CH₃ torsion in 3-methoxypyridine: the A–E splitting

The CH₃ group of 3-methoxypyridine (SMILES COc1cccnc1), with the dihedral C(also bonded to H and N)–C–O–C near 5°, turns about its C–O bond. In cm⁻¹, on 2π-periodic functions,

H = −5.32 d²/dφ² + V, V = 1288(1 − cos 3φ)/2 − 299(1 − cos 6φ)/2.

V was fitted to MP2/def2-TZVP energies along a relaxed scan, and F = 5.32 comes from the reduced moment of inertia; the rounded numbers define H.

H mixes the waves exp(imφ) only within a class of m modulo 3. Let E_A and E_E be the lowest levels for m ≡ 0 and m ≡ 1, and bound δ = E_E − E_A. All claims are about this model, not about experiment.

Bounds, including derived ones, are rounded outwards (lower ones down, upper ones up). Widths, ratios and the difference of two Ritz values come from the printed numbers.

With c = cos 3φ, V = 345 − 644c + 299c² ≥ 0. The positive function exp(bc) has local energy Hψ/ψ = V + 47.88(bc − b²(1 − c²)). At b = 1.2 that is 276.0528 − 586.544c + 367.9472c², least at c = 0.797, so by Barta's inequality both levels are at least 42.3.

In plane waves the diagonal is 5.32m² + 494.5, and m is coupled to m ± 3 by −322 and to m ± 6 by 74.75. For E_E keep the 5 waves m = −5, −2, 1, 4, 7, whose diagonal entries are 627.5, 515.78, 499.82, 579.62, 755.18. The lowest eigenvector of this block is about (0.242, 0.576, 0.660, 0.401, 0.115), and gives E_E ≤ 63.9.

Since V ≥ 0 and E_E ≤ 63.9, on the omitted waves H − E_E is at least the diagonal matrix 5.32m² − 63.9, which is 276.58 at m = −8, 468.1 at m = 10, 579.82 at m = −11 and 835.18 at m = 13, and larger beyond. Eliminating them (a Schur complement) therefore takes at most Σₘ H_am H_mb/(5.32m² − 63.9) from the block, as a matrix in a and b. The corners lose 322²/276.58 + 74.75²/579.82 = 384.52 at m = −5 and 322²/468.1 + 74.75²/835.18 = 228.19 at m = 7; the off-diagonal entries beside them lose −87.0 and −51.4, and the diagonal loses 20.2 at m = −2 and 11.9 at m = 4. With 46.0 subtracted from its diagonal, the lowered block has the positive pivots 197.0, 169.3, 105.2, 32.06, 16. So E_E ≥ 46.0.

Keeping more waves of least |m| in each class gives:

waves | E_A | E_E | δ | width/final δ | time
1 | ≤ 494.5 | ≤ 499.9 | no bound | – | <1 ms
3 | [−640, 97] | [−2759, 101] | [−2856, 741] | 1.5×10⁸ | 8 ms
5 | [58.20, 62.71] | [46.0, 63.9] | [−17, 6] | 940000 | 20 ms
7 | [61.556, 61.656] | [61.568, 61.642] | [−0.09, 0.09] | 7400 | 30 ms
9 | [61.582, 61.606] | [61.578, 61.611] | [−0.028, 0.029] | 2300 | 50 ms
11 | [61.58951, 61.58967] | [61.58938, 61.59009] | [−0.00029, 0.00058] | 36 | 70 ms
13 | [61.589559, 61.589573] | [61.589584, 61.589595] | [1.1×10⁻⁵, 3.6×10⁻⁵] | 1.0 | 90 ms
15 | [61.58956130, 61.58956175] | [61.5895856, 61.5895867] | [2.38×10⁻⁵, 2.54×10⁻⁵] | 0.066 | 100 ms
17 | [61.58956137546, 61.58956137617] | [61.5895857663, 61.5895857680] | [2.43901×10⁻⁵, 2.43926×10⁻⁵] | 0.00010 | 100 ms

With 1 wave the omitted floor, 47.88 at |m| = 3, is not above the rounded upper bound 494.5, so E_A has no Schur bound. Barta's bound misses E_A by 19, or 780000 times δ, and the Schur bound overtakes it with 5 waves. The two levels' brackets separate with 13 waves. The difference of two Ritz values is no bound: with 11 waves it is 0.00042. For 3-methoxypyridine the splitting is 731.19 to 731.28 kHz, 4.58×10⁻⁶ of the free rotor's value 5.32 cm⁻¹.

Changing one thing at a time:

change | waves | E_A | δ | lower end/2.43901×10⁻⁵
CD₃ (F = 2.72) | 25 | [41.040, 41.041] | [2.161×10⁻⁸, 2.162×10⁻⁸] | 0.000886
CT₃ (F = 1.86) | 29 | [32.620, 32.621] | [1.315×10⁻¹⁰, 1.316×10⁻¹⁰] | 5.39×10⁻⁶
cos 6φ term dropped | 19 | [121.09, 121.10] | [2.53107×10⁻⁶, 2.53113×10⁻⁶] | 0.104
coefficient 1288 lowered to 1100 | 19 | [46.363, 46.364] | [0.0001140, 0.0001141] | 4.67
coefficient 1288 raised to 1500 | 19 | [76.438, 76.439] | [4.817×10⁻⁶, 4.819×10⁻⁶] | 0.197

Without the term in cos 6φ H is Mathieu's operator with q = 1288/47.88 ≈ 26.9006. The deep-well formula 287.28·√(2/π)·q^(3/4)·exp(−4√q) gives 2.646×10⁻⁶, which is 1.05 times the certified 2.53107×10⁻⁶.

Gaps and ratios use the printed bounds unless stated. Intermediate decimals and uncertified values are each rounded from full precision. The final splitting is the row with 17 waves.